Is there a gap in a chain of 4 species with biased exchange?

Each site of an infinite chain has the states |0⟩, |1⟩, |2⟩, |3⟩, and H = Σhᵢ, where hᵢ acts on 2 consecutive sites as P₁ + P₂ + P₃ + P₄ + P₅ + (1/4)P₆, with orthogonal projectors on
P₁: 2|01⟩ − 3|10⟩
P₂: 2|02⟩ − 3|20⟩
P₃: 2|03⟩ − 3|30⟩
P₄: |12⟩ − 2|21⟩
P₅: 2|23⟩ − 3|32⟩
P₆: the span of |11⟩, |22⟩, |33⟩
Bound Δ, the infimum of the positive spectrum over all finite defects and domain walls between zero-energy states.

All bounds are rounded outwards (lower ones down, upper ones up). The percentage width comes from the printed bounds, as does the factor after “at least”, which is rounded down.

The moves conserve the counts N(1), N(2) and N(3). Up to period 3, the repeating patterns on which no term acts are 0 and 13.

Upper bounds. H maps a finite defect in such patterns only to other shapes and positions of it, and any positive level among these is at least Δ (z is the Bloch phase per step, tried at ±1). A search of hundreds of defects for low levels gave these examples:
- …000 1 000… only hops, in steps of 1. On it 13H = 13 − 6z − 6z⁻¹. At z = 1 this is 1/13.
- …1313 2 1313… and …3131 2 3131… form a closed class, which travels in steps of 2. On it 65H = [[97,−30−26z⁻¹], [−30−26z,33]]. At z = 1 the lowest level is (65 − 8√65)/65 ≤ 0.00772213.

On 3 sites, h₁+h₂ splits the strings on which it acts into connected classes:
001 010 100 (and 4 more with this spectrum): [[4,−6,0], [−6,13,−6], [0,−6,9]]/13, eigenvalues 0, 7/13, 19/13
011 101 110 (and 4 more with this spectrum): [[29,−24,0], [−24,52,−24], [0,−24,49]]/52, characteristic polynomial 2704x³ − 6760x² + 4325x − 557, eigenvalues 0.172, 0.770, 1.56
012 021 102 120 201 210 (and 1 more with this spectrum): [[33,−26,−30,0,0,0], [−26,72,0,0,−30,0], [−30,0,65,−30,0,0], [0,0,−30,58,0,−26], [0,−30,0,0,65,−30], [0,0,0,−26,−30,97]]/65, eigenvalues 0, 7/13 (×2), 19/13 (×2), 2
111 (and 2 more with this spectrum): 1/2
112 121 211 (and 1 more with this spectrum): [[9,−8,0], [−8,20,−8], [0,−8,21]]/20, characteristic polynomial 400x³ − 1000x² + 661x − 93, eigenvalues 0.192, 0.804, 1.50
113 (and 3 more with this spectrum): 1/4
123 132 213: [[33,−30,−26], [−30,45,0], [−26,0,52]]/65, characteristic polynomial x(65x² − 130x + 61), eigenvalues 0, (65 − 2√65)/65, (65 + 2√65)/65
231 312 321: [[20,0,−30], [0,13,−26], [−30,−26,97]]/65, characteristic polynomial x(65x² − 130x + 29), eigenvalues 0, (65 − 6√65)/65, (65 + 6√65)/65

Lower bounds. Let εₘ be the least nonzero level of m consecutive terms with open ends. Terms more than 1 apart commute, so their products are ≥ 0, and ‖h‖ ≤ 1. Squaring the block and adding its translates, as Knabe did, then gives Δ ≥ (mεₘ − 1)/(m − 1), which no length below makes positive. More flexibly, a semidefinite program makes Σᵢⱼhᵢhⱼ/(m − |i − j|) − γΣhᵢ/m + Y⊗1 − 1⊗Y ≥ 0 on the block, where Y acts on the excited states of m − 1 terms, within each class of strings that they connect. Over all translates Y cancels and only distant products are missing, so H² ≥ γH and Δ ≥ γ.
m | largest matrix | εₘ ≥ | in the class of | unknowns in Y | γ | seconds
2 | 6 | 0.1717 | 011 | 8 | fails (≈ −0.049) | 0.05
3 | 12 | 0.1086 | 2231 | 100 | 0.00772211 | 0.3
4 | 30 | 0.0877 | 02231 | – | not run | 0.08
5 | 90 | 0.0638 | 223131 | – | not run | 0.4

What mattered at m = 3. Each version of that inequality is limited by a worst block state (uncertified), whose products at distance 0, 1, … add up to about the best γ, in units of its energy. With Y = 0 it has 16, 51, 33% of its energy on successive terms, whereas Y forces equal shares.
version | % of its energy in the leading parts of h | products by distance | γ
Y = 0 | P₅: 46, P₄: 38, P₂: 11, P₃: 3, the rest: 2 | 1.000, −1.239, 0.018 | none
no products beyond distance 1 | P₆: 34, P₅: 29, P₄: 24, P₃: 8, the rest: 5 | 0.746, −0.770 | none
full | P₄: 50, P₅: 50 | 1.0000, −0.9923, ≈0 | 0.00772211

So 0.00772211 ≤ Δ ≤ 0.00772213, a width of under 0.001% of the upper bound. The level ε₅ exceeds Δ by a factor of at least 8.2.